Rabi model with a Stark term: sixth level of a sector

A doublet (σz = ±1, σ₊ = σ₋† = |↑⟩⟨↓|) couples to an untruncated oscillator a. In units of a's quantum,
H = a†a + σz − 0.1σz a†a + (a + a†)(σ₊ + σ₋).
Enclose the sixth-lowest eigenvalue E among the states that H connects to |0,↓⟩ (no quanta).

Bounds are rounded outwards (lower ones down, upper ones up). Gaps come from the printed numbers.

aσ₊ annihilates |0,↓⟩, and a†σ₊ and a†σ₋ alternately generate |0,↓⟩, |1,↑⟩, |2,↓⟩, |3,↑⟩, |4,↓⟩, …. In this chain d(n) = ⟨n|H|n⟩ and β(n) = ⟨n−1|H|n⟩², counting sites from 0.
|2j,↓⟩: d(2j) = 2j − 1 + 0.1(2j) = 2.2j − 1, β(2j) = 2j.
|2j+1,↑⟩: d(2j+1) = (2j+1) + 1 − 0.1(2j+1) = 1.8j + 1.9, β(2j+1) = 2j+1.
Thus d = −1, 1.9, 1.2, 3.7, 3.4, 5.5, 5.6, 7.3, … and β = 0, 1, 2, 3, 4, 5, 6, 7, ….

For any weight q > 0, a link can lower the energy by at most qψ(n)² + (β/q)ψ(n−1)², by a completed square. So H ≥ diag R, with R(n) = d(n) − q(n) − β(n+1)/q(n+1) and q(0) = 0. For the tail, q(2j) = 0.4(2j) and q(2j+1) = 0.4(2j+1) give
R(2j) = 2.2j − 1 − 0.4(2j) − 2.5 = 1.4j − 3.5,
R(2j+1) = 1.8j + 1.9 − 0.4(2j+1) − 2.5 = j − 1.
Beyond site 16, R(n) ≥ R(17) = 7 ≥ x = 3.963, so there the pivots of H − x, eliminated inwards by p(n) = d(n) − x − β(n+1)/p(n+1), are at least q(n). From q(17) = 6.8, rounding down:
p(16): 12.637 − 17/6.8 → 10.137
p(15): 10.537 − 16/10.137 → 8.958
p(14): 10.437 − 15/8.958 → 8.762
p(13): 8.737 − 14/8.762 → 7.139
p(12): 8.237 − 13/7.139 → 6.416
p(11): 6.937 − 12/6.416 → 5.066
p(10): 6.037 − 11/5.066 → 3.865
p(9): 5.137 − 10/3.865 → 2.549
p(8): 3.837 − 9/2.549 → 0.306
p(7): 3.337 − 8/0.306 → −22.807
p(6): 1.637 + 7/22.807 → 1.943
p(5): 1.537 − 6/1.943 → −1.552
p(4): −0.563 + 5/1.552 → 2.658
p(3): −0.263 − 4/2.658 → −1.768
p(2): −2.763 + 3/1.768 → −1.067
p(1): −2.063 + 2/1.067 → −0.189
p(0): −4.963 + 1/0.189 → 0.328
With five negative pivots, Sylvester's law of inertia allows at most five levels below x, so E ≥ 3.963.

Cutting the chain after site 16 can only raise each level (Ritz). At x = 3.965, rounding up:
p(16): 12.635 → 12.635
p(15): 10.535 − 16/12.635 → 9.269
p(14): 10.435 − 15/9.269 → 8.817
p(13): 8.735 − 14/8.817 → 7.148
p(12): 8.235 − 13/7.148 → 6.417
p(11): 6.935 − 12/6.417 → 5.065
p(10): 6.035 − 11/5.065 → 3.864
p(9): 5.135 − 10/3.864 → 2.548
p(8): 3.835 − 9/2.548 → 0.303
p(7): 3.335 − 8/0.303 → −23.067
p(6): 1.635 + 7/23.067 → 1.939
p(5): 1.535 − 6/1.939 → −1.559
p(4): −0.565 + 5/1.559 → 2.643
p(3): −0.265 − 4/2.643 → −1.778
p(2): −2.765 + 3/1.778 → −1.077
p(1): −2.065 + 2/1.077 → −0.207
p(0): −4.965 + 1/0.207 → −0.134
Six are negative, so E < 3.965.

Likewise, with more digits and enough sites to converge, for levels 1 to 7:
level | uncoupled | lower | upper
1 | −1 | −1.4367 | −1.4366
2 | 1.2 | −0.4192 | −0.4191
3 | 1.9 | 0.9021 | 0.9022
4 | 3.4 | 2.2519 | 2.2520
5 | 3.7 | 3.0156 | 3.0157
6 | 5.5 | 3.9641 | 3.9642
7 | 5.6 | 5.1631 | 5.1632
Levels 4 and 5 stay at least 0.763 apart.

Levels 5 to 7 have the mean spacing D ≈ 1.07. Each row is a separate certificate, whose pivots keep more digits than the worked ones.
last site kept | lower (pivots) | upper (chain cut there) | gap/D | time
5 | 0.70 (tail) | 7.37 | 6.2 | 4 ms
7 | 2.10 (tail) | 5.39 | 3.1 | 4 ms
9 | 3.50 (tail) | 4.45 | 0.89 | 5 ms
12 | 3.950 | 3.987 | 0.035 | 5 ms
16 | 3.964119 | 3.964164 | 4.2e-5 | 5 ms
19 | 3.964138944 | 3.964139022 | 7.3e-8 | 7 ms
(tail): set by the least R further out.

The uncertified eigenvector's largest weights are 20% on |9,↑⟩, 15% on |8,↓⟩ and 14% on |10,↓⟩, with ⟨a†a⟩ ≈ 7.02 and ⟨σz⟩ ≈ −0.083.